Handy–Bessis bounds for a linear rotor in the potential −12 cos θ + 8 cos⁶θ, with M = 2

A linear rigid rotor at an angle θ to a field has H = J² + V, with V = −12 cos θ + 8 cos⁶θ, in units of its rotational constant. Its angular momentum about the field is M = 2, and J is not truncated. Bound the lowest level of this sector, E₀.

Bounds, including derived ones, are rounded outwards (lower ones down, upper ones up). Widths and widening factors come from the printed numbers.

Let z = cos θ, with a prime for d/dz. The lowest state has no node, so μₜ = ∫zᵗ Gψ dz, with G = (1 − z²), are the moments of a positive measure. For a test function Gh, (H − E)Gh = GR with
  R = (z² − 1)h″ + 6zh′ + (8z⁶ − 12z + 6 − E)h.
At E = E₀, ∫GRψ dz = 0. Taking h = zᵗ gives
  8μₜ₊₆ − 12μₜ₊₁ + [(t + 2)(t + 3) − E]μₜ − t(t − 1)μₜ₋₂ = 0
With μ₀ = 1, in terms of E, μ₁, μ₂, μ₃ and μ₄,
  μ₆ = −0.75 + 0.125E + 1.5μ₁
  μ₇ = −1.5μ₁ + 0.125Eμ₁ + 1.5μ₂
  μ₈ = 0.25 − 2.5μ₂ + 0.125Eμ₂ + 1.5μ₃
  μ₉ = 0.75μ₁ − 3.75μ₃ + 0.125Eμ₃ + 1.5μ₄

Their Hankel matrix must be positive, also when weighted by 1 − z². For instance,
  μ₄μ₆ − μ₅² = −0.75μ₄ + 0.125Eμ₄ + 1.5μ₁μ₄ − μ₅² ≥ 0
  μ₆μ₈ − μ₇² = (−12 + 2E + 24μ₁ + 120μ₂ − 26Eμ₂ + E²μ₂ − 72μ₃ + 12Eμ₃ − 144μ₁² + 24Eμ₁² − E²μ₁² + 48μ₁μ₂ − 12Eμ₁μ₂ + 144μ₁μ₃ − 144μ₂²)/64 ≥ 0
Where that fails, some h has R > 0, which the integral above forbids at E₀. At E = 3,
  h = z² + z + 0.7
  h′ = 2z + 1
  h″ = 2
  R = 8z⁸ + 8z⁷ + 5.6z⁶ − 12z³ + 5z² + 0.6z + 0.1
R is positive for −1 < z < 1, with minimum 0.084 at z ≈ −0.0507. As h > 0 too, the local energy E + R/h exceeds E, and E₀ > 3 (Barta).
At E = 3.5,
  h = −z⁶ − 2z⁵ + 2z³ + 5z² + 6.95z + 4.12
  h′ = −6z⁵ − 10z⁴ + 6z² + 10z + 6.95
  h″ = −30z⁴ − 40z³ + 12z + 10
  R = −8z¹² − 16z¹¹ + 16z⁹ + 40z⁸ + 67.6z⁷ − 11.54z⁶ − 105z⁵ + 6z⁴ + 33z³ − 0.9z² − 2.365z + 0.3
R is positive for −1 < z < 1, with minimum 0.024 at z ≈ 0.175. Also h > 0, so E₀ > 3.5.
At E = 7,
  h = −z² − 600z − 300
  h′ = −2z − 600
  h″ = −2
  R = −8z⁸ − 4800z⁷ − 2400z⁶ + 12z³ + 7187z² + 600z + 302
R is positive for −1 < z < 1, with minimum 290 at z ≈ −0.0417. Here h changes sign at z ≈ −0.500. Kept only where h < 0, so that hR < 0, the test function is a trial state of energy below E, so E₀ < 7.
At E = 3.62,
  h = z⁶ + 0.4z⁵ − 0.8z³ − 2.1z² − 3.07z − 1.76
  h′ = 6z⁵ + 2z⁴ − 2.4z² − 4.2z − 3.07
  h″ = 30z⁴ + 8z³ − 4.8z − 4.2
  R = 8z¹² + 3.2z¹¹ − 6.4z⁹ − 16.8z⁸ − 36.56z⁷ + 49.5z⁶ + 20.952z⁵ − 20.4z⁴ − 3.904z³ + 2.442z² + 0.1934z + 0.0112
R is positive for −1 < z < 1, with minimum 0.0075 at z ≈ −0.0372. Here h changes sign at z ≈ −0.842, so E₀ < 3.62.
The table has the best bounds found as more moments are used, each with an exactly checked h. Diagonalization guides the search for E. The interval's width is relative to the first excitation energy in this sector, E₁ − E₀ ≈ 8.65.

moments up to | matrix size | E₀ | width | seconds
z⁶ | 4 | [−1.7, 26.1] | 3.2 | 0.04
z⁸ | 5 | [3.17, 6.0] | 0.33 | 0.04
z¹⁰ | 6 | [3.33, 4.2] | 0.10 | 0.04
z¹² | 7 | [3.524, 3.606] | 0.0095 | 0.05
z¹⁴ | 8 | [3.561, 3.5698] | 0.0010 | 0.04
z¹⁶ | 9 | [3.5664, 3.5681] | 2.0×10⁻⁴ | 0.05
z²⁰ | 11 | [3.5673719, 3.567384] | 1.4×10⁻⁶ | 0.09
z²⁴ | 13 | [3.56737664, 3.56737667] | 3.5×10⁻⁹ | 0.1

With moments up to z¹⁰: leaving out the matrix weighted by 1 − z² widens the interval to [3.29, 4.4], by a factor of 1.3.

Perturbation theory about the free rotor multiplies its lowest state by 1 + h₁ + h₂ + …, with
  h₁ = (1386z − 60z² − 70z⁴ − 84z⁶)/693
Its partial sums, of the terms as rounded, compare with the best bounds on E₀ as follows.

order | energy term | sum | (sum − nearer bound)/(E₁ − E₀)
0 and 1 | 1426/231 ≈ 6.1732 | 6.1732 | 0.30
2 | ≈ −3.4433 | 2.7299 | −0.097
3 | ≈ 0.5105 | 3.2404 | −0.038
4 | ≈ 0.7491 | 3.9895 | 0.049
5 | ≈ −0.3294 | 3.6601 | 0.011
6 | ≈ −0.4039 | 3.2562 | −0.036

Let E* be the lowest level for M = 3. With test functions (1 − z²)^(3/2) h,
  R = (z² − 1)h″ + 8zh′ + (8z⁶ − 12z + 12 − E)h
  8μₜ₊₆ − 12μₜ₊₁ + [(t + 3)(t + 4) − E]μₜ − t(t − 1)μₜ₋₂ = 0
  μ₆ = −1.5 + 0.125E + 1.5μ₁
  μ₇ = −2.5μ₁ + 0.125Eμ₁ + 1.5μ₂
  μ₈ = 0.25 − 3.75μ₂ + 0.125Eμ₂ + 1.5μ₃
At E = 10,
  h = z² + 1.5z + 1.13
  h′ = 2z + 1.5
  h″ = 2
  R = 8z⁸ + 12z⁷ + 9.04z⁶ − 12z³ + 2z² + 1.44z + 0.26
R is positive for −1 < z < 1, with minimum 0.13 at z ≈ −0.152. Also h > 0, so E* > 10.
At E = 10.9,
  h = z⁴ − z² − 2z − 1.42
  h′ = 4z³ − 2z − 2
  h″ = 12z² − 2
  R = 8z¹⁰ − 8z⁸ − 16z⁷ − 11.36z⁶ − 12z⁵ + 45.1z⁴ + 12z³ − 7.1z² − 1.16z + 0.438
R is positive for −1 < z < 1, with minimum 0.052 at z ≈ 0.249. Here h changes sign at z ≈ −0.820, so E* < 10.9.
Moments up to z²⁴ put E* in [10.34331696, 10.34331698], and E* − E₀ in [6.77594029, 6.77594034].